The ground-state spin of Cr₁₅ as a triangle between two hexagons

All 15 sites are Cr³⁺ (s = 3/2). H = Σ J Sᵢ·Sⱼ over 24 bonds (model values, cm⁻¹):
J = 16 on 1–2, 3–4, 5–6, 7–8, 9–10, 11–12
J = 10 on 2–13, 4–14, 6–15, 8–13, 10–14, 12–15
J = 6 on 1–6, 2–3, 4–5, 7–12, 8–9, 10–11
J = 4 on 1–3, 1–5, 3–5, 7–9, 7–11, 9–11
Without diagonalizing, which total spin from 1/2 to 45/2 has the least energy E(S)? M is the total Sᶻ.

Bounds are rounded outwards (lower ones down, upper ones up). Differences and the percentage come from the printed bounds.

Lieb–Mattis fails on the loop 1–2–3–1, with its 3 antiferromagnetic bonds. A best collinear state turns 2, 4, 6, 8, 10, 12 down and frustrates 1–3, 1–5, 3–5, 7–9, 7–11, 9–11, for an energy −486 + 2×54 = −378 and |M| = 9/2. A matrix-product state certifies E(9/2) ≤ −482.27. Any sector with a lower bound above that is out.

Split H − 45M into solvable pieces, whose minima add up to a lower bound. S(A) sums the spins on the sites A, and a ⊗ b → c gives the sizes of two spins and of their sum. M′ is a piece's own M:
  9 S₁·S₂ − 12.5M′ is least at 3/2 ⊗ 3/2 → 1: 9×(−2.75) − 12.5×1 = −37.25; likewise S₃·S₄, S₅·S₆, S₇·S₈, S₉·S₁₀ and S₁₁·S₁₂
  5 S₂·S₁₃ − 10M′ is least at 3/2 ⊗ 3/2 → 1: 5×(−2.75) − 10×1 = −23.75; likewise S₄·S₁₄, S₆·S₁₅, S₈·S₁₃, S₁₀·S₁₄ and S₁₂·S₁₅
  3 S₂·S(1,13) − 7.5M′ is least at 3/2 ⊗ 3 → 3/2: 3×(−6) − 7.5×(3/2) = −29.25; likewise S₄·S(3,14), S₆·S(5,15), S₈·S(7,13), S₁₀·S(9,14) and S₁₂·S(11,15)
  2 S₂·S(3,13) − 5M′ is least at 3/2 ⊗ 3 → 3/2: 2×(−6) − 5×(3/2) = −19.5; likewise S₄·S(5,14), S₆·S(1,15), S₈·S(9,13), S₁₀·S(11,14) and S₁₂·S(7,15)
  2 S(1,2,3)² − 10M′ is least at spin 3/2: 2×3.75 − 10×(3/2) = −7.5; likewise S(1,5,6)², S(3,4,5)², S(7,8,9)², S(7,11,12)² and S(9,10,11)²
Bonds in several pieces get their full J: 9 + 4 + 3 = 16 on 1–2; 4 + 2 = 6 on 1–6; 5 + 3 + 2 = 10 on 2–13 (and bonds equivalent by symmetry). The pieces' fields total 12.5 + 2×10 + 7.5 + 5 = 45 on 1…12; 2×10 + 2×7.5 + 2×5 = 45 on 13, 14, 15. Subtract the squares' s(s+1) terms, 135. The sum is −6×37.25 − 6×23.75 − 6×29.25 − 6×19.5 − 6×7.5 − 135 = −838.5, so at M = S, E(S) ≥ −838.5 + 45S. That reaches −482.27 at S ≈ 7.92, and excludes S ≥ 17/2.

A moment bound minimizes ⟨H⟩ requiring only ⟨O†O⟩ ≥ 0 for spin polynomials O of a given degree (at degree 3, scalars and vectors on connected sites), and that S² acts as S(S+1) in the moments used. Optimality adds two facts about a sector's lowest state: ⟨[H, Sᵢ·Sⱼ×Sₖ]⟩ = 0, and ⟨[O, [H, O]]⟩ ≥ 0 for O = Σ c Sᵢ·Sⱼ. Certified bounds on E(S) (costs are for S = 9/2), with a dash where one wasn't run:
S | multiplets | degree 1 (19 moments, <0.1 s) ≥ | degree 2 (962, 5 s) ≥ | + optimality (962, 8 s) ≥ | + degree 3 (3244, 31 s) ≥ | trial ≤
1/2 | 4,833,010 | −600.40 | −478.80 | – | – | –
3/2 | 8,976,188 | −609.13 | −481.13 | – | – | –
5/2 | 1.2×10⁷ | −616.47 | −483.34 | −482.64 | −479.49 | –
7/2 | 1.3×10⁷ | −622.57 | −484.86 | −484.27 | −481.71 | −479.61
9/2 | 1.3×10⁷ | −627.27 | −485.05 | −484.39 | −482.72 | −482.27
11/2 | 1.2×10⁷ | −626.45 | −465.48 | −463.76 | −460.46 | −458.19
13/2 | 1.0×10⁷ | −603.37 | −439.76 | – | – | –
15/2 | 7,884,800 | −576.74 | −409.92 | – | – | –
The spins not listed are already excluded.

Degree 1 removes none; degree 2 removes S = 1/2, 3/2, 11/2, 13/2 and 15/2; optimality removes none; degree 3 removes S = 5/2 and 7/2. E(9/2) is enclosed to 0.45 cm⁻¹ (0.093% of 482.27). So the ground state has S = 9/2, as the collinear state suggests. The lowest level of another spin lies between −481.71 + 482.27 = 0.56 and −479.61 + 482.72 = 3.11 cm⁻¹ higher.

Uncertified mean ⟨Sᶻᵢ⟩ at M = S = 9/2 in the last relaxation (trial state in brackets): 1.12 (1.13) on {1,3,5,7,9,11}, −1.00 (−1.00) on {2,4,6,8,10,12}, 1.24 (1.25) on {13,14,15}. Over all sites they add up to M, apart from rounding.